Three strictly correlated electrons in a dot of 14 squares

In the continuous plane, the density ρ is constant on unit squares, listed with their lowest corners: A (2,0) 0.05, B (2,1) 0.15, C (1,2) 0.25, D (2,2) 0.3, E (3,2) 0.25, F (0,3) 0.15, G (1,3) 0.3, H (2,3) 0.35, J (3,3) 0.25, K (1,4) 0.25, L (2,4) 0.25, M (3,4) 0.2, P (2,5) 0.15, Q (3,5) 0.1. Pairs at distance d repel with w = 1/√(d² + 1). V is the least mean repulsion of any plan, a joint distribution of the 3 positions with density ρ.

Bounds on V are rounded outwards (lower ones down, upper ones up), and the constant κ is rounded up. Gaps come from the printed numbers.

With ∫rρ = (7.2, 10.45) and ∫r²ρ = 59.90, the mean d² of a pair is at most (59.90 − 161.04/3) = 6.22, which would need a fixed centre of mass. As w is falling and convex in d², V ≥ 1.116.

A plan on cell centres becomes a continuous one, with the same distances, when all particles slide together across their cells. This one gives V ≤ 1.285:
probability | cells | d² | repulsion, rounded
0.05 | AHK | 9, 17, 2 | 0.31623 + 0.23570 + 0.57735 = 1.12928
0.15 | BHP | 4, 16, 4 | 0.44721 + 0.24254 + 0.44721 = 1.13696
0.1 | CHQ | 2, 13, 5 | 0.57735 + 0.26726 + 0.40825 = 1.25286
0.1 | CJK | 5, 4, 5 | 0.40825 + 0.44721 + 0.40825 = 1.26371
0.05 | CJL | 5, 5, 2 | 0.40825 + 0.40825 + 0.57735 = 1.39385
0.1 | DFM | 5, 5, 10 | 0.40825 + 0.40825 + 0.30151 = 1.11801
0.1 | DGM | 2, 5, 5 | 0.57735 + 0.40825 + 0.40825 = 1.39385
0.1 | DJK | 2, 5, 5 | 0.57735 + 0.40825 + 0.40825 = 1.39385
0.05 | EFH | 10, 2, 4 | 0.30151 + 0.57735 + 0.44721 = 1.32607
0.2 | EGL | 5, 5, 2 | 0.40825 + 0.40825 + 0.57735 = 1.39385

For a lower bound, take any plan and round each coordinate up or down at random, independently and without bias, to a mesh of spacing h. That adds a variance of h²/6 on average, so if w″ ≤ κ the repulsion rises by at most κh²/6 for each pair and axis, or κh² in all. Here w″ peaks at d² = 1.5, and κ = 0.203 suffices. Whatever the plan, each cell's weight goes equally to its corners, giving node occupations m. So for any potential u on the nodes, the rounded plan costs at least the mesh bound, Σmu + min(repulsion − Σu), minimized over all their configurations. For h = 1, with an optimal u rounded:
y = 0, x = 2, 3: m = 0.0125, 0.0125; u = 0.003, 0
y = 1, x = 2, 3: m = 0.05, 0.05; u = 0.184, 0.161
y = 2, x = 1, 2, 3, 4: m = 0.0625, 0.175, 0.175, 0.0625; u = 0.271, 0.381, 0.361, 0.22
y = 3, x = 0, 1, 2, 3, 4: m = 0.0375, 0.175, 0.3, 0.2875, 0.125; u = 0.184, 0.385, 0.652, 0.596, 0.325
y = 4, x = 0, 1, 2, 3, 4: m = 0.0375, 0.175, 0.2875, 0.2625, 0.1125; u = 0.18, 0.397, 0.649, 0.596, 0.325
y = 5, x = 1, 2, 3, 4: m = 0.0625, 0.1625, 0.175, 0.075; u = 0.268, 0.377, 0.373, 0.22
y = 6, x = 2, 3, 4: m = 0.0375, 0.0625, 0.025; u = 0.18, 0.176, 0.094
Rounded down, Σmu is 1.2953 and the minimum is −0.1273, with particles at (2, 1), (2, 4) and (4, 4).

Finer meshes, with upper bounds from sliding plans across cells of side h (the best of which stands for V in gap/V), give
h | nodes | mesh bound | κh², rounded up | V ≥ | V ≤ | gap/V | time
1 | 25 | 1.168 | 0.203 | 0.965 | 1.285 | 26% | 0.03 s
1/2 | 77 | 1.207 | 0.051 | 1.156 | 1.235 | 6.5% | 0.08 s
1/3 | 157 | 1.214 | 0.023 | 1.191 | 1.227 | 2.9% | 0.4 s
1/4 | 265 | 1.2171 | 0.0127 | 1.2044 | 1.2238 | 1.6% | 2 s

Averages over the finest plan (uncertified):
one electron in | the others' centre | nearest neighbour
A, around (2.5, 0.5) | (2.4, 3.9) | 2.9
B, around (2.5, 1.5) | (2.4, 4.2) | 2.1
C, around (1.5, 2.5) | (2.8, 4.0) | 1.9
D, around (2.5, 2.5) | (2.4, 4.2) | 1.8
E, around (3.5, 2.5) | (1.9, 3.9) | 2.0
F, around (0.5, 3.5) | (2.9, 3.5) | 2.2
G, around (1.5, 3.5) | (3.1, 3.6) | 1.8
H, around (2.5, 3.5) | (2.3, 3.4) | 1.8
J, around (3.5, 3.5) | (1.8, 3.4) | 1.9
K, around (1.5, 4.5) | (2.7, 2.9) | 2.0
L, around (2.5, 4.5) | (2.4, 2.7) | 1.9
M, around (3.5, 4.5) | (1.9, 3.1) | 2.0
P, around (2.5, 5.5) | (2.4, 2.8) | 2.2
Q, around (3.5, 5.5) | (2.1, 3.1) | 2.4